Raising a lower bound with T1 and T2 operators, a few at a time: one C–N π bond and one C–O σ bond of cyanic acid with its O–C bond stretched to 2.45 Å

Cyanic acid (CHNO, SMILES OC#N), with its O–C bond stretched from 1.28 to 2.45 Å. Bond lengths in Å: C–N 1.14. We keep 4 electrons in 4 atom-centred combinations of RHF/cc-pVDZ orbitals, and freeze the other 18. They are 1 = p(O→C), 2 = sp(C→O), 3 = p(C), 4 = p(N).

Let a_p and b_p remove an up and a down electron from orbital p, and E_pq = a_p†a_q + b_p†b_q. Then H = Σ h_pq E_pq + ½ Σ (pq|rs) (E_pq E_rs − δ_qr E_ps) is defined by these rounded integrals, with h_pq = h_qp and (pq|rs) = (qp|rs) = (rs|pq). Any others are set to zero. That can drop small repulsion integrals, apart from their mean field, which we add to h. With that and the rounding, this H is only a model of the active space. Energies are in millihartree.
h11 = −1263, h22 = −1771, h33 = −1555, h44 = −1363, h12 = −57, h13 = 2, h14 = −2, h23 = −1, h24 = 2, h34 = −187
(11|11) = 754, (11|22) = 287, (11|33) = 228, (11|44) = 164, (22|22) = 673, (22|33) = 560, (22|44) = 315, (33|33) = 634, (33|44) = 387, (44|44) = 752
(12|12) = 5, (23|23) = 72, (24|24) = 4, (34|34) = 8
(11|12) = −19, (11|34) = −5, (22|12) = −5, (22|34) = −17, (33|12) = −8, (33|23) = 3, (33|34) = −4, (44|12) = −11, (44|34) = −10
(13|23) = 3, (23|24) = −11

E₀ is the lowest energy of this finite-basis H for N↑ = 2 up and N↓ = 2 down electrons. Write u_p = a_p†a_p and d_p = b_p†b_p for the occupations. ⟨H⟩ is linear in the moments, the expectation values of normal-ordered products, which make up the reduced density matrices (RDMs). As H is real, we can take the state to be real, so that a product and its adjoint have the same moment. We also average every state over exchanging up and down, so that ⟨d1⟩ = ⟨u1⟩ and so on. Minimizing ⟨H⟩ over all values of the moments that meet a chosen set of necessary conditions is a semidefinite program, and gives a lower bound (the variational 2-RDM method, or bootstrap).

The N-representability conditions that we impose are:
- Sum rules: ⟨(N↑ − 2)X⟩ = ⟨(N↓ − 2)X⟩ = 0, where X is 1, a_p†a_q or b_p†b_q.
- The square O†O has ⟨O†O⟩ ≥ 0 for every real combination O of the operators in a chosen basis, so that their moment matrix ⟨A†B⟩ is positive semidefinite. It has a block for each way of changing N↑ and N↓, up to exchanging them: a†a (with b†b and 1), a†b, aa, ba, a†a†, a†b†, a and a†. Complete blocks give the P (pair), Q (hole pair) and G (particle–hole) conditions.

For a cubic operator O, the three-body terms cancel in the anticommutator {O†, O} = O†O + OO†, which we take as its square. So ⟨{O†, O}⟩ ≥ 0 is one more condition on the same moments (Erdahl). Cubic operators in the basis get blocks of their own, with entries ⟨{A†, B}⟩. The blocks are a†aa (with b†ba) and b†aa, which if complete give the T2 condition, and aaa and baa, which give T1.

This H is small enough to diagonalize, so we do that first. To make a trial state, we take the main kets of the exact lowest state, and optimize and round their amplitudes. This trial state, which we don't normalize, gives an upper bound. In its kets, pq creates the singlet pair a_p†b_q† + a_q†b_p†, and pp creates a_p†b_p†.
ψ = 100|12 34⟩ + 68|12 44⟩ + 61|12 33⟩ + 41|22 34⟩ + 36|22 44⟩ + 29|11 34⟩ + 23|22 33⟩ + 22|11 33⟩ + 19|11 44⟩ + 15|14 23⟩ − 3|33 44⟩
Its energy is U ≈ −4404.293, and its correlation energy, counted from the determinant of its most occupied natural orbitals, is 128. The orbitals hold 0.96, 1.04, 0.96 and 1.04 electrons. By the gap we mean U minus the lower bound, and by a gain or loss a rise or fall of the lower bound. We also use E₀ to judge our progress and decide when to stop.

We start with every linear and quadratic operator in the basis. The bound is then −4408.99.

At each step we look for single operators or small groups that would rule out the current minimizer, and shortlist them, mainly by cheap estimates that use ψ. We try each candidate by solving again, and keep the one that raises the bound most per operator. Those that we show or work through are picked afterwards: the winner, and a sample that favours large gains and violations. Choices are made before rounding, and ties or very near ties are broken arbitrarily. Gains, losses and computed bounds follow from the rounded gaps, so a very small gain or loss shows as zero. Moments, matrix entries, weights and other diagnostics are each rounded from unrounded values, so they can disagree in the last digits, or show as zero when small. Numbers are computed in floating point unless they are called proved. Proved bounds are rounded outwards, and the windows between them come from the printed numbers, as do percentages. By the minimizer we mean the optimal moments, taken near their analytic centre if they aren't unique.

The dual solution is a certificate: it writes ⟨H⟩ as the bound plus nonnegative terms, such as weighted squares. A term's slack is its value in ψ, so the slacks add up to the gap and show where the bound, or ψ, falls short. In a tight certificate, an operator's square can therefore have a large weight only if the operator nearly annihilates ψ. A certificate's split into squares isn't unique, so squares that we quote in different places can come from different splits. If a square averages to −v at the minimizer, forcing it up to zero should raise the bound by about kv²/2, where k is its stiffness. A new operator often gains more than that, since it allows other squares too. One extra solve gives the stiffness of every square: 1/k = gᵀ(∇²Φ)⁻¹g, where g is the gradient of that average with respect to the independent moments, and Φ = −μ Σ log det is the interior-point solver's barrier, summed over the blocks and scalar inequalities, at the central path's point with μ = gap/200.

Step 1. The gap is 4.70. We try 22 candidates, and show 7.
Slack in each block or other part of the certificate, leaving out any that rounds to zero: a†a 2.28, a†b 0.79, aa 0.08, ba 0.95, a†a† 0.08, a†b† 0.52.
Terms with most slack, taking at most one from each block: the square of a2†a3 + b2†b3 + 0.75 a1†a4 + 0.75 b1†b4 + … with weight 26 has 1.4; the square of a3†b4 − 0.88 a3†b3 + 0.5 a1†b2 + 0.33 a2†b1 + … with weight 69 has 0.5; the square of b3a2 + b2a3 − 0.65 b4a2 − 0.65 b2a4 + … with weight 17 has 0.37.
(a) The minimizer has ⟨a2†b3†b2a3⟩ = −0.056 (−0.043 in ψ; coefficient 144 in ⟨H⟩, counting every term with this moment) and ⟨u2d2⟩ = 0.097 (0.087 in ψ). For A = b2†a2a1, B = b3†a3a1, C = b4†a4a1 and D = b3†a4a2,
⟨{A†, A}⟩ = ⟨u2⟩ + ⟨u1u2⟩ − ⟨u1d2⟩ − ⟨u2d2⟩ = 0.004
⟨{A†, B}⟩ = −⟨a2†b3†b2a3⟩ = 0.056, ⟨{B†, B}⟩ = ⟨u3⟩ + ⟨u1u3⟩ − ⟨u1d3⟩ − ⟨u3d3⟩ = 0.287
⟨{A†, C}⟩ = −⟨a2†b4†b2a4⟩ = −0.053, ⟨{B†, C}⟩ = −⟨a3†b4†b3a4⟩ = −0.336, ⟨{C†, C}⟩ = ⟨u4⟩ + ⟨u1u4⟩ − ⟨u1d4⟩ − ⟨u4d4⟩ = 0.39
⟨{A†, D}⟩ = ⟨a1†b3†b2a4⟩ = 0.016, ⟨{B†, D}⟩ = ⟨a1†a3†a4a2⟩ = 0.165, ⟨{C†, D}⟩ = −⟨a1†b3†b4a2⟩ = −0.18, ⟨{D†, D}⟩ = ⟨u3⟩ + ⟨u2u4⟩ − ⟨u2d3⟩ − ⟨u3d4⟩ = 0.17
So O = A − 0.8B − 0.4C + 0.2D has ⟨{O†, O}⟩ = −0.023, against 0.0022 in ψ.
Adding b2†a2a1, b3†a3a1, b3†a4a2 and b4†a4a1 would give the enlarged matrix the lowest eigenvalue −0.013, whose eigenvector's square has stiffness 19000, which suggests a gain of 1.6. They gain 2.21.
(b) The minimizer has ⟨a2†b3†b2a3⟩ = −0.056 (−0.043 in ψ; coefficient 144 in ⟨H⟩) and ⟨u2⟩ = 0.529 (0.522 in ψ). For A = b2a4a3, B = b3a4a2 and C = b3a3a1,
⟨{A†, A}⟩ = 1 − ⟨u2⟩ − ⟨u3⟩ − ⟨u4⟩ + ⟨u2d3⟩ + ⟨u2d4⟩ + ⟨u3u4⟩ = 0.004
⟨{A†, B}⟩ = ⟨a2†b3†b2a3⟩ = −0.056, ⟨{B†, B}⟩ = 1 − ⟨u2⟩ − ⟨u3⟩ − ⟨u4⟩ + ⟨u2u4⟩ + ⟨u2d3⟩ + ⟨u3d4⟩ = 0.29
⟨{A†, C}⟩ = −⟨a1†b3†b2a4⟩ = −0.016, ⟨{B†, C}⟩ = ⟨a1†a3†a4a2⟩ = 0.16, ⟨{C†, C}⟩ = 1 − ⟨u1⟩ − 2⟨u3⟩ + ⟨u1u3⟩ + ⟨u1d3⟩ + ⟨u3d3⟩ = 0.17
So O = A + 0.3B − 0.2C has ⟨{O†, O}⟩ = −0.010, against 0.0012 in ψ.
Adding b3a3a1, b3a4a2 and b2a4a3 would give eigenvalue −0.0087 and stiffness 59000, so we expect 2.2. They gain 1.50, though none of them helps alone.
Gains from other candidates: b1†a3a2, b2†a4a2 and b3†a4a3 → 0.79; b2†a2a1, b3†a3a1 and b3†a4a2 → 1.50; b3a3a1, b4a3a2, b3a4a2 and b2a4a3 → 2.21; b4a3a2 and b3a4a2 → 0.35; b4a3a2, b3a4a2 and b2a4a3 → 1.49.
We keep b2†a2a1, b3†a3a1, b3†a4a2 and b4†a4a1. To see why b3†a3a1 and b4†a4a1 go together, note that (b3†a3a1)†|12 34⟩ = −(b4†a4a1)†|12 34⟩ and (b3†a3a1)†|14 23⟩ = (b4†a4a1)†|12 34⟩. In ψ, |12 34⟩ and |14 23⟩ have amplitudes 100 and 15, so they cancel in the adjoint of b3†a3a1 + 0.85 b4†a4a1. Its square averages to 0.0010 in ψ, against 0.29 for b3†a3a1 alone. The new certificate has b4†a4a1 in the square of b3†a3a1 + 0.8 b4†a4a1 − 0.13 b3†a4a2 − 0.04 b2†a2a1, with weight 147.

Step 2. The gap is 2.490. We try 24 candidates, and show 7.
Slack by part: a†a 0.99, a†b 0.31, ba 0.50, a†b† 0.58, b†aa 0.11.
(a) The minimizer has ⟨a1†a3†a4a2⟩ = 0.174 (0.159 in ψ; coefficient 0 in ⟨H⟩) and ⟨a1†b4†b3a2⟩ = 0.125 (0.137 in ψ; coefficient 0 in ⟨H⟩). For A = b3†a3a1, B = b3†a4a2, C = b4†a4a1 and D = b4†a3a2,
⟨{A†, A}⟩ = ⟨u3⟩ + ⟨u1u3⟩ − ⟨u1d3⟩ − ⟨u3d3⟩ = 0.2842
⟨{A†, B}⟩ = ⟨a1†a3†a4a2⟩ = 0.1739, ⟨{B†, B}⟩ = ⟨u3⟩ + ⟨u2u4⟩ − ⟨u2d3⟩ − ⟨u3d4⟩ = 0.1806
⟨{A†, C}⟩ = −⟨a3†b4†b3a4⟩ = −0.3265, ⟨{B†, C}⟩ = −⟨a1†b3†b4a2⟩ = −0.1885, ⟨{C†, C}⟩ = ⟨u4⟩ + ⟨u1u4⟩ − ⟨u1d4⟩ − ⟨u4d4⟩ = 0.3767
⟨{A†, D}⟩ = −⟨a1†b4†b3a2⟩ = −0.1254, ⟨{B†, D}⟩ = −⟨a3†b3†b4a4⟩ = −0.1580, ⟨{C†, D}⟩ = ⟨a1†a4†a3a2⟩ = 0.1389, ⟨{D†, D}⟩ = ⟨u4⟩ + ⟨u2u3⟩ − ⟨u2d4⟩ − ⟨u3d4⟩ = 0.1476
So O = A − 0.7B + 0.7C − 0.6D has ⟨{O†, O}⟩ = −0.0043, against 0.0042 in ψ.
Adding b4†a3a2 would give eigenvalue −0.0024 and stiffness 49000, so we expect 0.14. It gains 0.258.
(b) The minimizer has ⟨u3u4⟩ = 0.0016 (0.0039 in ψ) and ⟨a1†b2†b3a3⟩ = −0.013 (−0.003 in ψ; coefficient 12 in ⟨H⟩). For A = b1†a4a3 and B = b3†a4a2,
⟨{A†, A}⟩ = ⟨u1⟩ − ⟨u1d3⟩ − ⟨u1d4⟩ + ⟨u3u4⟩ = −0.0008
⟨{A†, B}⟩ = −⟨a1†b2†b3a3⟩ = 0.013, ⟨{B†, B}⟩ = ⟨u3⟩ + ⟨u2u4⟩ − ⟨u2d3⟩ − ⟨u3d4⟩ = 0.18
So O = A − 0.1B has ⟨{O†, O}⟩ = −0.0016, against 0.0012 in ψ.
Adding b1†a4a3 would give eigenvalue −0.0025 and stiffness 99000, so we expect 0.31. It gains 0.688.
Gains from other candidates: b1†a4a3 and b2†a4a3 → 1.178; b1a2a1 → 0.176; b1a2a1 and b2a2a1 → 0.777; b3a4a3 and b4a4a3 → 1.016; b4a4a3 → 0.041.
We keep b1†a4a3, which takes two electrons from p(C) and p(N) and puts one into p(O→C).

Step 3. The gap is 1.802. We try 24 candidates, and show 6.
Terms with most slack: the square of u4 + d4 − 0.7 u3 − 0.7 d3 + … with weight 95 has 0.35; the square of a2†b2† − 0.65 a1†b1† + 0.23 a3†b3† + 0.11 a3†b4† + … with weight 239 has 0.31; the square of a1†b2 + 0.69 a4†b3 + 0.62 a2†b2 + 0.47 a3†b4 + … with weight 41 has 0.21.
The minimizer has ⟨u2⟩ = 0.527 (0.522 in ψ) and ⟨u1⟩ = 0.4809 (0.4775 in ψ). For A = b1a2a1 and B = b2a2a1,
⟨{A†, A}⟩ = 1 − 2⟨u1⟩ − ⟨u2⟩ + ⟨u1u2⟩ + ⟨u1d1⟩ + ⟨u1d2⟩ = 0.000
⟨{A†, B}⟩ = −⟨a1†a2⟩ + ⟨d1a1†a2⟩ + ⟨d2a1†a2⟩ = 0.0058, ⟨{B†, B}⟩ = 1 − ⟨u1⟩ − 2⟨u2⟩ + ⟨u1u2⟩ + ⟨u1d2⟩ + ⟨u2d2⟩ = 0.002
So O = A − 0.9B has ⟨{O†, O}⟩ = −0.0088, against 0.00027 in ψ.
Adding b1a2a1 and b2a2a1 would give eigenvalue −0.0048 and stiffness 47000, so we expect 0.54. They gain 0.436, though neither helps alone.
Other candidates:
add | lowest eigenvector of the enlarged matrix | eigenvalue −v | eigenvector's square in ψ | k | kv²/2 | gain
b1†a2a1 | 0.7 b2†a2a1 − 0.5 b1†a4a3 + 0.4 b1†a2a1 − 0.2 b3†a3a1 + … | −0.0031 | 0.0017 | 18000 | 0.086 | 0.233
b2†a4a3 | 0.7 b2†a4a3 − 0.6 b1†a4a3 − 0.3 b3†a3a1 − 0.2 b4†a4a1 + … | −0.0064 | 0.00018 | 14000 | 0.29 | 0.490
b3†a2a1 | 0.7 b3†a3a1 + 0.5 b4†a4a1 + 0.3 b1†a4a3 − 0.3 b3†a2a1 + … | −0.00017 | 0.000083 | 50000 | 0.001 | 0.002
b4†a2a1 | 0.7 b4†a2a1 + 0.5 b3†a3a1 + 0.4 b4†a4a1 + 0.3 b1†a4a3 + … | −0.00028 | 0.00013 | 19000 | 0.001 | 0.001
b3a4a3, b4a4a3 | 0.8 b4a4a3 + 0.6 b3a4a3 | −0.0032 | 0.00015 | 110000 | 0.56 | 0.596
We keep b2†a4a3, which takes two electrons from p(C) and p(N) and puts one into sp(C→O).

Step 4. The gap is 1.312. We try 25 candidates, and show 7.
Slack by part: a†a 0.51, a†b 0.17, ba 0.23, a†b† 0.33, b†aa 0.07.
Terms with most slack: the square of a2†b2† − 0.51 a1†b1† + 0.24 a3†b3† + 0.09 a3†b4† + … with weight 240 has 0.24; the square of u4 + d4 − 0.52 a4†a3 − 0.52 b4†b3 + … with weight 156 has 0.22.
The minimizer has ⟨a1†b2†b4a4⟩ = −0.0061 (−0.0031 in ψ; coefficient 0 in ⟨H⟩) and ⟨u1d3⟩ = 0.2601 (0.2575 in ψ). For A = b1†a4a3, B = b4†a3a2, C = b3†a4a2 and D = b4†a4a2,
⟨{A†, A}⟩ = ⟨u1⟩ − ⟨u1d3⟩ − ⟨u1d4⟩ + ⟨u3u4⟩ = 0.0002
⟨{A†, B}⟩ = ⟨a1†b2†b4a4⟩ = −0.0061, ⟨{B†, B}⟩ = ⟨u4⟩ + ⟨u2u3⟩ − ⟨u2d4⟩ − ⟨u3d4⟩ = 0.1512
⟨{A†, C}⟩ = −⟨a1†b2†b3a3⟩ = 0.0044, ⟨{B†, C}⟩ = −⟨a3†b3†b4a4⟩ = −0.1591, ⟨{C†, C}⟩ = ⟨u3⟩ + ⟨u2u4⟩ − ⟨u2d3⟩ − ⟨u3d4⟩ = 0.174
⟨{A†, D}⟩ = −⟨a1†b2†b3a4⟩ = −0.0113, ⟨{B†, D}⟩ = ⟨u2a3†a4⟩ − ⟨d4a3†a4⟩ = −0.002, ⟨{C†, D}⟩ = ⟨a3†a4⟩ − ⟨d2a3†a4⟩ − ⟨d4a3†a4⟩ = −0.028, ⟨{D†, D}⟩ = ⟨u4⟩ + ⟨u2u4⟩ − ⟨u2d4⟩ − ⟨u4d4⟩ = 0.28
So O = A + 0.5B + 0.4C + 0.1D has ⟨{O†, O}⟩ = −0.0023, against 0.0014 in ψ.
Adding b4†a3a2 and b4†a4a2 would give eigenvalue −0.0030 and stiffness 53000, so we expect 0.24. They gain 0.357, and separately they gain 0.071 and 0.175.
Other candidates:
add | eigenvector | −v | in ψ | k | kv²/2 | gain
b3†a4a1, b4†a3a1 | 0.7 b2†a2a1 + 0.5 b3†a4a1 + 0.5 b4†a3a1 − 0.2 b3†a3a1 + … | −0.0052 | 0.00025 | 10000 | 0.14 | 0.218
b3†a3a2 | 0.9 b1†a4a3 + 0.4 b2†a2a1 − 0.3 b3†a3a1 − 0.04 b3†a3a2 + … | −0.00048 | 0.00018 | 570000 | 0.066 | 0.136
b3†a3a2, b4†a3a2 | 0.6 b1†a4a3 + 0.5 b3†a4a2 + 0.5 b4†a3a2 − 0.3 b3†a3a1 + … | −0.0028 | 0.00030 | 62000 | 0.24 | 0.334
b4†a3a2 | 0.6 b1†a4a3 + 0.4 b3†a4a2 + 0.4 b2†a2a1 + 0.4 b4†a3a2 + … | −0.0012 | 0.0010 | 67000 | 0.048 | 0.071
b4†a4a2 | 0.8 b1†a4a3 + 0.5 b2†a2a1 − 0.3 b3†a3a1 + 0.05 b4†a4a2 + … | −0.00055 | 0.00021 | 610000 | 0.092 | 0.175
b3a4a3, b4a4a3 | 0.8 b4a4a3 + 0.6 b3a4a3 | −0.00093 | 0.00015 | 260000 | 0.11 | 0.155
We keep b4†a3a2 and b4†a4a2. The new certificate has b4†a4a2 in the square of b1†a4a3 + 0.74 b2†a2a1 − 0.68 b3†a3a1 + 0.27 b3†a4a2 + 0.16 b4†a3a2 + 0.07 b4†a4a2 + …, with weight 264, and its cross terms with b4†a4a2 supply −15 of the coefficient −40 of ⟨d4a3†a4⟩ in ⟨H⟩.

Step 5. The gap is 0.955. We try 22 candidates, and show 11.
Slack by part: a†a 0.38, a†b 0.17, ba 0.10, a†b† 0.24, b†aa 0.07.
Terms with most slack: the square of a2†b2† − 0.83 a1†b1† − 0.2 a4†b4† + 0.07 a3†b3† + … with weight 116 has 0.19; the square of u2 + d2 + 0.73 u3 − 1.73 + … with weight 121 has 0.17; the square of a1†b2 + 0.74 a3†b4 + 0.7 a4†b3 + 0.44 a2†b1 + … with weight 44 has 0.13.
(a) The minimizer has ⟨d3a3†a4⟩ = 0.2146 (0.2169 in ψ; coefficient −16 in ⟨H⟩) and ⟨u3d3⟩ = 0.1402 (0.1427 in ψ). For A = b4a4a3 and B = b3a4a3,
⟨{A†, A}⟩ = 1 − ⟨u3⟩ − 2⟨u4⟩ + ⟨u3u4⟩ + ⟨u3d4⟩ + ⟨u4d4⟩ = 0.0001
⟨{A†, B}⟩ = −⟨a3†a4⟩ + ⟨d3a3†a4⟩ + ⟨d4a3†a4⟩ = −0.00102, ⟨{B†, B}⟩ = 1 − 2⟨u3⟩ − ⟨u4⟩ + ⟨u3u4⟩ + ⟨u3d3⟩ + ⟨u3d4⟩ = 0.0007
So O = A + 0.8B has ⟨{O†, O}⟩ = −0.0011, against 0.00025 in ψ.
Adding b3a4a3 and b4a4a3 would give eigenvalue −0.00066 and stiffness 260000, so we expect 0.057. They gain 0.106, though neither helps alone.
(b) The minimizer has ⟨u2d2⟩ = 0.0887 (0.0875 in ψ) and ⟨a2†b3†b2a3⟩ = −0.0452 (−0.0430 in ψ; coefficient 144 in ⟨H⟩). For A = b2†a2a1, B = b3†a3a1, C = b3†a4a2 and D = b4†a3a1,
⟨{A†, A}⟩ = ⟨u2⟩ + ⟨u1u2⟩ − ⟨u1d2⟩ − ⟨u2d2⟩ = 0.008346
⟨{A†, B}⟩ = −⟨a2†b3†b2a3⟩ = 0.04515, ⟨{B†, B}⟩ = ⟨u3⟩ + ⟨u1u3⟩ − ⟨u1d3⟩ − ⟨u3d3⟩ = 0.2808
⟨{A†, C}⟩ = ⟨a1†b3†b2a4⟩ = 0.01639, ⟨{B†, C}⟩ = ⟨a1†a3†a4a2⟩ = 0.1572, ⟨{C†, C}⟩ = ⟨u3⟩ + ⟨u2u4⟩ − ⟨u2d3⟩ − ⟨u3d4⟩ = 0.1713
⟨{A†, D}⟩ = −⟨a2†b3†b2a4⟩ = −0.00002, ⟨{B†, D}⟩ = ⟨a3†a4⟩ − ⟨d1a3†a4⟩ − ⟨d3a3†a4⟩ = 0.0273, ⟨{C†, D}⟩ = 0, ⟨{D†, D}⟩ = ⟨u4⟩ + ⟨u1u3⟩ − ⟨u1d4⟩ − ⟨u3d4⟩ = 0.171
So O = A − 0.23B + 0.11C + 0.04D has ⟨{O†, O}⟩ = −0.000075, against 0.00019 in ψ.
Adding b4†a3a1 would give eigenvalue −0.00041 and stiffness 440000, so we expect 0.037. It gains 0.070.
Gains from other candidates: b1†a2a1 → 0.056; b1†a3a1 → 0.006; b2†a3a1 → 0.008; b3†a2a1 → 0.002; b3†a4a1 → 0.048; b3†a4a1 and b4†a3a1 → 0.137; b3†a4a3 → 0.002; b4†a2a1 → 0.002; b1a4a1, b2a3a2 and b2a4a2 → 0.052.
We keep b4†a3a1, which takes two electrons from p(O→C) and p(C) and puts one into p(N).

Step 6. The gap is 0.885. We try 23 candidates, and show 9.
(a) The minimizer has ⟨a2†b3†b2a4⟩ = −0.0004 (−0.0018 in ψ; coefficient −44 in ⟨H⟩) and ⟨u1d3⟩ = 0.2607 (0.2575 in ψ). For A = b2†a2a1, B = b3†a4a1, C = b4†a3a1 and D = b3†a3a1,
⟨{A†, A}⟩ = ⟨u2⟩ + ⟨u1u2⟩ − ⟨u1d2⟩ − ⟨u2d2⟩ = 0.0081
⟨{A†, B}⟩ = −⟨a2†b3†b2a4⟩ = 0.0004, ⟨{B†, B}⟩ = ⟨u3⟩ + ⟨u1u4⟩ − ⟨u1d3⟩ − ⟨u3d4⟩ = 0.1535
⟨{A†, C}⟩ = −⟨a2†b3†b2a4⟩ = 0.0004, ⟨{B†, C}⟩ = −⟨a3†b3†b4a4⟩ = −0.1595, ⟨{C†, C}⟩ = ⟨u4⟩ + ⟨u1u3⟩ − ⟨u1d4⟩ − ⟨u3d4⟩ = 0.1710
⟨{A†, D}⟩ = −⟨a2†b3†b2a3⟩ = 0.0444, ⟨{B†, D}⟩ = ⟨u1a3†a4⟩ − ⟨d3a3†a4⟩ = 0.0025, ⟨{C†, D}⟩ = ⟨a3†a4⟩ − ⟨d1a3†a4⟩ − ⟨d3a3†a4⟩ = 0.0268, ⟨{D†, D}⟩ = ⟨u3⟩ + ⟨u1u3⟩ − ⟨u1d3⟩ − ⟨u3d3⟩ = 0.281
So O = A + 0.7B + 0.7C − 0.2D has ⟨{O†, O}⟩ = −0.0028, against 0.0013 in ψ.
Adding b3†a4a1 would give eigenvalue −0.0022 and stiffness 17000, so we expect 0.041. It gains 0.067.
(b) The minimizer has ⟨a1†b2†b1a4⟩ = 0.005 (0.000 in ψ; coefficient 0 in ⟨H⟩) and ⟨u2d4⟩ = 0.305 (0.301 in ψ). For A = b2†a4a3, B = b1†a3a1 and C = b2†a3a2,
⟨{A†, A}⟩ = ⟨u2⟩ − ⟨u2d3⟩ − ⟨u2d4⟩ + ⟨u3u4⟩ = 0.00050
⟨{A†, B}⟩ = ⟨a1†b2†b1a4⟩ = 0.00481, ⟨{B†, B}⟩ = ⟨u1⟩ + ⟨u1u3⟩ − ⟨u1d1⟩ − ⟨u1d3⟩ = 0.37821
⟨{A†, C}⟩ = ⟨d2a2†a4⟩ − ⟨u3a2†a4⟩ = −0.00455, ⟨{B†, C}⟩ = −⟨a1†b2†b1a2⟩ = −0.42693, ⟨{C†, C}⟩ = ⟨u2⟩ + ⟨u2u3⟩ − ⟨u2d2⟩ − ⟨u2d3⟩ = 0.48329
So O = A − 0.66B − 0.58C has ⟨{O†, O}⟩ = −0.00010, against 0.0012 in ψ.
Adding b1†a3a1 and b2†a3a2 would give eigenvalue −0.00040 and stiffness 5900, so we expect less than 0.001. They gain 0.008, and separately they gain 0.006 and 0.006.
Gains from other candidates: b1†a2a1 → 0.009; b1†a4a1 → 0.009; b2†a4a1 → 0.008; b2†a4a2 → 0.008; b3†a3a2 → 0.005; b3†a4a3 → 0.003; b3a4a3 and b4a4a3 → 0.079.
We keep b3†a4a1, which takes two electrons from p(O→C) and p(N) and puts one into p(C). Note that (b3†a4a1)†|12 33⟩ = −(b4†a3a1)†|12 44⟩. These kets have amplitudes 61 and 68 in ψ, so they cancel in the adjoint of b3†a4a1 + 0.9 b4†a3a1. Its square averages to 0.0044 in ψ, against 0.16 for b3†a4a1 alone. The new certificate has b3†a4a1 in the square of b4†a3a1 + 0.92 b3†a4a1 − 0.13 b4†a4a2 + 0.08 b3†a4a2 + …, with weight 149, and its cross terms with b3†a4a1 supply −22 of the coefficient −32 of ⟨d3a1†a2⟩ in ⟨H⟩.

Step 7. The gap is 0.818. We try 23 candidates, and show 7.
add | eigenvector | −v | in ψ | k | kv²/2 | gain
b1†a2a1 | 0.6 b1†a2a1 + 0.6 b3†a3a1 + 0.5 b4†a4a1 + 0.2 b2†a2a1 + … | −0.00024 | 0.000030 | 26000 | 0.001 | 0.011
b1†a4a2 | 0.7 b1†a4a3 − 0.4 b2†a4a3 − 0.4 b2†a2a1 + 0.04 b1†a4a2 + … | −0.00010 | 0.00015 | 810000 | 0.004 | 0.010
b2†a3a2 | 0.6 b2†a2a1 − 0.5 b1†a4a3 + 0.5 b2†a4a3 + 0.014 b2†a3a2 + … | −0.000086 | 0.00014 | 990000 | 0.004 | 0.009
b3†a3a2 | 0.5 b4†a4a2 − 0.5 b3†a4a2 + 0.5 b3†a3a2 − 0.4 b4†a3a2 + … | −0.00074 | 0.000046 | 86000 | 0.024 | 0.119
b4†a2a1 | 0.7 b4†a2a1 + 0.4 b3†a3a1 + 0.4 b4†a4a1 + 0.2 b2†a2a1 + … | −0.00061 | 0.00011 | 24000 | 0.004 | 0.009
b1a3a1, b2a3a2, b2a4a2 | 0.8 b2a3a2 − 0.6 b1a3a1 − 0.2 b2a4a2 | −0.0010 | 0.0011 | 100000 | 0.050 | 0.052
b3a4a3, b4a4a3 | 0.8 b4a4a3 + 0.5 b3a4a3 | −0.00050 | 0.00015 | 460000 | 0.058 | 0.092
We keep b3†a3a2, which takes two electrons from sp(C→O) and p(C) and puts one into p(C). Note that b4†a4a2|12 34⟩ = −b3†a3a2|12 34⟩ and b4†a4a2|14 23⟩ = b3†a3a2|12 34⟩. In ψ, |12 34⟩ and |14 23⟩ have amplitudes 100 and 15, so they cancel in b4†a4a2 + 0.85 b3†a3a2. Its square averages to 0.0010 in ψ, against 0.29 for b4†a4a2 alone. The new certificate has b3†a3a2 in the square of b3†a4a2 + 0.94 b4†a3a2 − 0.86 b4†a4a2 − 0.75 b3†a3a2 + …, with weight 85, and its cross terms with b3†a3a2 supply −120 of the coefficient −748 of ⟨a3†a4⟩ in ⟨H⟩.

Step 8. The gap is 0.699. We try 23 candidates, and show 9.
Slack by part: a†a 0.43, a†b 0.04, ba 0.08, a†b† 0.10, b†aa 0.05.
Terms with most slack: the square of u2 + d2 + 0.67 u3 − 2.11 + … with weight 273 has 0.24; the square of a2†b2† − 0.37 a4†b4† − 0.21 a1†b1† + 0.11 a1†b2† + … with weight 129 has 0.06.
add | eigenvector | −v | in ψ | k | kv²/2 | gain
a3†a2a1, b3†b2a2, b4†b1a1, b4†b2a2 | 0.7 b4†b2a2 − 0.6 b4†b1a1 + 0.3 a3†a2a1 + 0.2 b3†b2a2 | −0.00076 | 0.00036 | 140000 | 0.040 | 0.040
b1†a4a2 | 0.6 b1†a4a3 − 0.6 b2†a2a1 − 0.4 b2†a4a3 + 0.05 b1†a4a2 + … | −0.00019 | 0.00024 | 480000 | 0.009 | 0.018
b1†a4a2, b2†a3a1, b2†a4a1, b2†a3a2 | 0.7 b1†a4a2 + 0.6 b2†a4a1 + 0.3 b2†a2a1 + 0.2 b2†a3a1 + … | −0.0016 | 0.00028 | 33000 | 0.042 | 0.162
b2†a4a1 | 0.7 b2†a2a1 + 0.4 b2†a4a3 − 0.3 b1†a4a3 + 0.07 b2†a4a1 + … | −0.00029 | 0.00034 | 240000 | 0.010 | 0.022
b3†a2a1 | 0.6 b3†a2a1 − 0.5 b3†a3a1 + 0.4 b2†a2a1 − 0.4 b4†a4a1 + … | −0.00060 | 0.00012 | 12000 | 0.002 | 0.004
b4†a2a1 | 0.8 b4†a2a1 + 0.4 b2†a2a1 + 0.3 b4†a4a1 + 0.3 b3†a3a1 + … | −0.00076 | 0.00012 | 21000 | 0.006 | 0.030
b1a3a1, b2a4a1, b2a3a2, b2a4a2 | 0.7 b1a3a1 − 0.6 b2a3a2 + 0.2 b2a4a2 − 0.1 b2a4a1 | −0.0013 | 0.00025 | 150000 | 0.13 | 0.119
b3a4a3, b4a4a3 | 0.9 b4a4a3 + 0.4 b3a4a3 | −0.00027 | 0.00015 | 820000 | 0.030 | 0.021
b4a4a3 | b4a4a3 | −0.000054 | 0.00015 | 2000000 | 0.003 | 0.003
We keep b1†a4a2, b2†a3a1, b2†a4a1 and b2†a3a2. The new certificate has b2†a3a2 in the square of b1†a4a2 + 0.82 b2†a4a1 + 0.31 b2†a3a1 + 0.14 b2†a3a2 + …, with weight 100, and its cross terms with b2†a3a2 supply −8.3 of the coefficient −20 of ⟨d2a1†a2⟩ in ⟨H⟩.

Step 9. The gap is 0.537. We try 19 candidates, and show 9.
(a) The minimizer has ⟨u2u4⟩ = 0.2477 (0.2500 in ψ) and ⟨u2d4⟩ = 0.3040 (0.3005 in ψ). For A = b1†a4a2, B = b2†a4a1, C = b1†a4a1 and D = b2†a3a2,
⟨{A†, A}⟩ = ⟨u1⟩ − ⟨u1d2⟩ − ⟨u1d4⟩ + ⟨u2u4⟩ = 0.07254
⟨{A†, B}⟩ = −⟨a1†b1†b2a2⟩ = −0.06021, ⟨{B†, B}⟩ = ⟨u2⟩ + ⟨u1u4⟩ − ⟨u1d2⟩ − ⟨u2d4⟩ = 0.05719
⟨{A†, C}⟩ = −⟨d1a1†a2⟩ + ⟨u4a1†a2⟩ = 0.0412, ⟨{B†, C}⟩ = ⟨a1†a2⟩ − ⟨d1a1†a2⟩ − ⟨d4a1†a2⟩ = 0.0230, ⟨{C†, C}⟩ = ⟨u1⟩ + ⟨u1u4⟩ − ⟨u1d1⟩ − ⟨u1d4⟩ = 0.484
⟨{A†, D}⟩ = −⟨a1†b3†b4a2⟩ = −0.1718, ⟨{B†, D}⟩ = ⟨a1†a4†a3a2⟩ = 0.1453, ⟨{C†, D}⟩ = 0, ⟨{D†, D}⟩ = ⟨u2⟩ + ⟨u2u3⟩ − ⟨u2d2⟩ − ⟨u2d3⟩ = 0.484
So O = A + 0.8B − 0.12C + 0.1D has ⟨{O†, O}⟩ = −0.00080, against 0.00017 in ψ.
Adding b1†a4a1 would give eigenvalue −0.00059 and stiffness 600000, so we expect 0.10. It gains 0.152.
(b) The minimizer has ⟨u1u3⟩ = 0.2037 (0.2069 in ψ) and ⟨u2d3⟩ = 0.2228 (0.2256 in ψ). For A = b2a3a1, B = b1a3a2 and C = b1a4a1,
⟨{A†, A}⟩ = 1 − ⟨u1⟩ − ⟨u2⟩ − ⟨u3⟩ + ⟨u1u3⟩ + ⟨u1d2⟩ + ⟨u2d3⟩ = 0.3786
⟨{A†, B}⟩ = ⟨a1†b2†b1a2⟩ = 0.4284, ⟨{B†, B}⟩ = 1 − ⟨u1⟩ − ⟨u2⟩ − ⟨u3⟩ + ⟨u1d2⟩ + ⟨u1d3⟩ + ⟨u2u3⟩ = 0.4836
⟨{A†, C}⟩ = ⟨a1†b4†b3a2⟩ = 0.1332, ⟨{B†, C}⟩ = ⟨a1†a4†a3a2⟩ = 0.1453, ⟨{C†, C}⟩ = 1 − 2⟨u1⟩ − ⟨u4⟩ + ⟨u1u4⟩ + ⟨u1d1⟩ + ⟨u1d4⟩ = 0.057
So O = A − 0.8B − 0.3C has ⟨{O†, O}⟩ = −0.0024, against 0.00030 in ψ.
Adding b2a3a1, b1a4a1 and b1a3a2 would give eigenvalue −0.0014 and stiffness 39000, so we expect 0.038. They gain 0.036, though none of them helps alone.
Gains from other candidates: b1†a2a1 → 0.045; b1†a3a1 → 0.047; b1†a3a2 → 0.134; b2†a4a2 → 0.147; b1a2a1, b2a3a1 and b1a3a2 → 0.009; b2a3a1 and b1a3a2 → 0.008; b2a4a1 and b4a4a3 → 0.011.
We keep b1†a4a1, which takes two electrons from p(O→C) and p(N) and puts one into p(O→C). The new certificate has b1†a4a1 in the square of b1†a4a2 + 0.84 b2†a4a1 + 0.11 b2†a3a2 − 0.08 b1†a4a1 + …, with weight 218, and its cross terms with b1†a4a1 supply −36 of the coefficient −44 of ⟨u4a1†a2⟩ in ⟨H⟩.

Step 10. The gap is 0.385. We try 16 candidates, and show 10.
Terms with most slack: the square of a2†a1 − b2†b1 + 0.81 a3†a4 − 0.81 b3†b4 + … with weight 16 has 0.07; the square of a1†b4† + a4†b1† + 0.97 a2†b3† + 0.97 a3†b2† + … with weight 2.2 has 0.05; the square of b4a1 + b1a4 + 0.9 b3a2 + 0.9 b2a3 + … with weight 1.8 has 0.039.
(a) The minimizer has ⟨a1†b2†b1a2⟩ = 0.4291 (0.4273 in ψ; coefficient 10 in ⟨H⟩) and ⟨u1u3⟩ = 0.2043 (0.2069 in ψ). For A = b1†a3a1, B = b2†a3a2 and C = b2†a4a1,
⟨{A†, A}⟩ = ⟨u1⟩ + ⟨u1u3⟩ − ⟨u1d1⟩ − ⟨u1d3⟩ = 0.3796
⟨{A†, B}⟩ = −⟨a1†b2†b1a2⟩ = −0.4291, ⟨{B†, B}⟩ = ⟨u2⟩ + ⟨u2u3⟩ − ⟨u2d2⟩ − ⟨u2d3⟩ = 0.4832
⟨{A†, C}⟩ = −⟨a1†b4†b3a2⟩ = −0.1340, ⟨{B†, C}⟩ = ⟨a1†a4†a3a2⟩ = 0.1459, ⟨{C†, C}⟩ = ⟨u2⟩ + ⟨u1u4⟩ − ⟨u1d2⟩ − ⟨u2d4⟩ = 0.057
So O = A + 0.8B + 0.3C has ⟨{O†, O}⟩ = −0.0030, against 0.00030 in ψ.
Adding b1†a3a1 would give eigenvalue −0.0020 and stiffness 39000, so we expect 0.078. It gains 0.080.
(b) The minimizer has ⟨a1†b2†b1a2⟩ = 0.4291 (0.4273 in ψ; coefficient 10 in ⟨H⟩) and ⟨u2u4⟩ = 0.2475 (0.2500 in ψ). For A = b2†a4a2 and B = b1†a4a1,
⟨{A†, A}⟩ = ⟨u2⟩ + ⟨u2u4⟩ − ⟨u2d2⟩ − ⟨u2d4⟩ = 0.3794
⟨{A†, B}⟩ = −⟨a1†b2†b1a2⟩ = −0.4291, ⟨{B†, B}⟩ = ⟨u1⟩ + ⟨u1u4⟩ − ⟨u1d1⟩ − ⟨u1d4⟩ = 0.4831
So O = A + 0.9B has ⟨{O†, O}⟩ = −0.0017, against 0.0022 in ψ.
Adding b2†a4a2 would give eigenvalue −0.0018 and stiffness 67000, so we expect 0.11. It gains 0.062.
(c) The minimizer has ⟨u2d4⟩ = 0.3030 (0.3005 in ψ). For A = b4†a2a1, B = b1†a4a2 and C = b2†a3a2,
⟨{A†, A}⟩ = ⟨u4⟩ + ⟨u1u2⟩ − ⟨u1d4⟩ − ⟨u2d4⟩ = 0.000118
⟨{A†, B}⟩ = ⟨a1†b1†b4a4⟩ = −0.00175, ⟨{B†, B}⟩ = ⟨u1⟩ − ⟨u1d2⟩ − ⟨u1d4⟩ + ⟨u2u4⟩ = 0.072
⟨{A†, C}⟩ = ⟨a1†b2†b4a3⟩ = 0.00732, ⟨{B†, C}⟩ = −⟨a1†b3†b4a2⟩ = −0.171, ⟨{C†, C}⟩ = ⟨u2⟩ + ⟨u2u3⟩ − ⟨u2d2⟩ − ⟨u2d3⟩ = 0.483
So O = A − 0.07B − 0.04C has ⟨{O†, O}⟩ = −0.000055, against 0.000053 in ψ.
Adding b4†a2a1 would give eigenvalue −0.00013 and stiffness 220000, so we expect 0.002. It gains 0.014.
Gains from other candidates: b1†a2a1 → 0.064; b1†a3a2 → 0.002; b3†a2a1 → 0.005; b3†a4a3 → 0.007; b2a3a1, b1a4a1 and b1a3a2 → 0.050; b2a3a1 and b1a3a2 → 0.021; b2a3a1, b1a3a2 and b2a4a2 → 0.036.
We keep b1†a3a1, which takes two electrons from p(O→C) and p(C) and puts one into p(O→C).

Step 11. The gap is 0.305. We try 15 candidates, and show 9.
(a) The minimizer has ⟨a1†a4†a3a2⟩ = 0.1445 (0.1476 in ψ; coefficient 0 in ⟨H⟩). For A = b1†a4a2, B = b2†a4a1, C = b2†a4a2 and D = b2†a3a2,
⟨{A†, A}⟩ = ⟨u1⟩ − ⟨u1d2⟩ − ⟨u1d4⟩ + ⟨u2u4⟩ = 0.07252
⟨{A†, B}⟩ = −⟨a1†b1†b2a2⟩ = −0.060068, ⟨{B†, B}⟩ = ⟨u2⟩ + ⟨u1u4⟩ − ⟨u1d2⟩ − ⟨u2d4⟩ = 0.05733
⟨{A†, C}⟩ = ⟨a1†a2⟩ − ⟨d2a1†a2⟩ − ⟨d4a1†a2⟩ = −0.03709, ⟨{B†, C}⟩ = ⟨u4a1†a2⟩ − ⟨d2a1†a2⟩ = −0.01917, ⟨{C†, C}⟩ = ⟨u2⟩ + ⟨u2u4⟩ − ⟨u2d2⟩ − ⟨u2d4⟩ = 0.3826
⟨{A†, D}⟩ = −⟨a1†b3†b4a2⟩ = −0.16996, ⟨{B†, D}⟩ = ⟨a1†a4†a3a2⟩ = 0.14448, ⟨{C†, D}⟩ = ⟨u2a3†a4⟩ − ⟨d2a3†a4⟩ = 0.0018, ⟨{D†, D}⟩ = ⟨u2⟩ + ⟨u2u3⟩ − ⟨u2d2⟩ − ⟨u2d3⟩ = 0.479
So O = A + 0.83B + 0.14C + 0.1D has ⟨{O†, O}⟩ = −0.00021, against 0.000063 in ψ.
Adding b2†a4a2 would give eigenvalue −0.00060 and stiffness 130000, so we expect 0.023. It gains 0.033.
(b) For A = b4†a2a1, B = b1†a4a2 and C = b2†a3a2,
⟨{A†, A}⟩ = ⟨u4⟩ + ⟨u1u2⟩ − ⟨u1d4⟩ − ⟨u2d4⟩ = 0.000125
⟨{A†, B}⟩ = ⟨a1†b1†b4a4⟩ = −0.00175, ⟨{B†, B}⟩ = ⟨u1⟩ − ⟨u1d2⟩ − ⟨u1d4⟩ + ⟨u2u4⟩ = 0.073
⟨{A†, C}⟩ = ⟨a1†b2†b4a3⟩ = 0.00736, ⟨{B†, C}⟩ = −⟨a1†b3†b4a2⟩ = −0.170, ⟨{C†, C}⟩ = ⟨u2⟩ + ⟨u2u3⟩ − ⟨u2d2⟩ − ⟨u2d3⟩ = 0.479
So O = A − 0.07B − 0.04C has ⟨{O†, O}⟩ = −0.000047, against 0.000053 in ψ.
Adding b4†a2a1 would give eigenvalue −0.00021 and stiffness 100000, so we expect 0.002. It gains 0.014.
Gains from other candidates: b1†a2a1 → 0.003; b1†a3a2 → 0.021; b3†a2a1 → 0.002; b3†a4a3 → 0.005; b4†a4a3 → 0.003; b4a2a1 and b4a4a3 → 0.001; b2a4a1, b1a4a2 and b4a4a3 → 0.001.
We keep b2†a4a2, which takes two electrons from sp(C→O) and p(N) and puts one into sp(C→O).

Step 12. The gap is 0.272. We try 12 candidates, and show 7.
Slack by part: a†a 0.067, a†b 0.036, ba 0.054, a†b† 0.076, b†aa 0.039.
Terms with most slack: the square of u4 + d4 − 0.85 u3 − 0.85 d3 + … with weight 58 has 0.06; the square of a2†b2† + 0.61 a1†b1† + 0.3 a1†b2† + 0.3 a2†b1† + … with weight 186 has 0.037.
add | eigenvector | −v | in ψ | k | kv²/2 | gain
b1†a3a2 | 0.6 b2†a2a1 + 0.4 b2†a3a1 + 0.4 b1†a3a2 − 0.4 b3†a3a1 + … | −0.000087 | 0.000025 | 160000 | 0.001 | 0.002
b3†a2a1 | 0.6 b3†a2a1 + 0.5 b2†a2a1 − 0.4 b3†a3a1 + 0.3 b1†a4a2 + … | −0.00015 | 0.000042 | 130000 | 0.001 | 0.009
b3†a4a3 | 0.5 b1†a4a2 − 0.5 b3†a4a3 + 0.4 b2†a4a1 − 0.4 b1†a4a1 + … | −0.00023 | 0.000039 | 52000 | 0.001 | 0.003
b4†a2a1 | 0.9 b4†a2a1 − 0.3 b2†a2a1 + 0.2 b3†a3a1 + 0.1 b4†a4a2 + … | −0.00013 | 0.000046 | 280000 | 0.002 | 0.012
b4†a4a3 | 0.5 b4†a4a3 + 0.4 b1†a4a3 − 0.4 b2†a3a2 − 0.3 b1†a3a1 + … | −0.000093 | 0.0000089 | 97000 | <0.001 | 0.001
b4a2a1, b2a4a2, b4a4a3 | b4a4a3 − 0.1 b4a2a1 − 0.02 b2a4a2 | −0.000061 | 0.000046 | 1900000 | 0.004 | 0.004
b4a2a1, b4a4a3 | b4a4a3 − 0.1 b4a2a1 | −0.000033 | 0.000087 | 1700000 | 0.001 | 0.001
We keep b4†a2a1, which takes two electrons from p(O→C) and sp(C→O) and puts one into p(N).

With 19 operators added, the bound is −4404.553 and the gap is 0.260. We stop here, because little is left to gain in this way.

To judge what completing one block would gain, we can add up kv²/2 over the negative eigenvectors that it would have at the last minimizer:
block | lowest eigenvalue | Σ kv²/2 | gain
a†aa | −0.0018 | 0.57 | 0.194
b†aa | −0.00025 | 0.006 | 0.030
aaa | 0 | 0 | 0.000
baa | −0.00025 | 0.006 | 0.030
Completing every cubic block would leave a gap of 0.065.

To see which of the first 11 choices still matter, we take each out of the final basis in turn:
operators | gain when added | loss if removed now
b2†a2a1, b3†a3a1, b3†a4a2, b4†a4a1 | 2.21 | 1.805
b1†a4a3 | 0.688 | 0.179
b2†a4a3 | 0.490 | 0.097
b4†a3a2, b4†a4a2 | 0.357 | 0.102
b4†a3a1 | 0.070 | 0.120
b3†a4a1 | 0.067 | 0.137
b3†a3a2 | 0.119 | 0.055
b1†a4a2, b2†a3a1, b2†a4a1, b2†a3a2 | 0.162 | 0.311
b1†a4a1 | 0.152 | 0.003
b1†a3a1 | 0.080 | 0.044
b2†a4a2 | 0.033 | 0.031

The sum-of-squares certificate for the conditions that we chose, rounded to rational numbers and verified in exact arithmetic, proves E₀ ≥ −4404.553. These are some of its main squares:
weight | operator | slack
166 | b3a3 + 0.88 b4a4 − 0.65 b4a3 − 0.65 b3a4 + … | 0.020
393 | b1†a4a3 − 0.36 b2†a4a3 + 0.24 b2†a2a1 − 0.24 b3†a3a1 + … | 0.008
314 | b2†a2a1 − 0.16 b3†a3a1 + 0.11 b2†a4a3 − 0.06 b4†a3a2 + … | 0.007
215 | b1†a4a2 + 0.93 b2†a4a1 + 0.34 b2†a3a2 + 0.29 b1†a3a1 + … | 0.012
94 | b4†a3a1 + 0.9 b3†a4a1 − 0.87 b3†a3a1 − 0.63 b4†a4a1 + … | 0.006
71 | b3†a4a2 + 0.95 b4†a3a2 − 0.83 b4†a4a2 − 0.76 b3†a3a2 + … | 0.001
Note that b4†a3a2|12 33⟩ = −b3†a4a2|12 44⟩. These kets have amplitudes 61 and 68 in ψ, so they cancel in b4†a3a2 + 0.9 b3†a4a2. Its square averages to 0.0044 in ψ, against 0.16 for b4†a3a2 alone.

With the trial state, we have proved −4404.553 ≤ E₀ ≤ −4404.292, a window of 0.261, or 0.20% of ψ's correlation energy. Our earlier diagonalization gave E₀ ≈ −4404.340, so the lower bound is off by 0.213 and the upper by 0.048.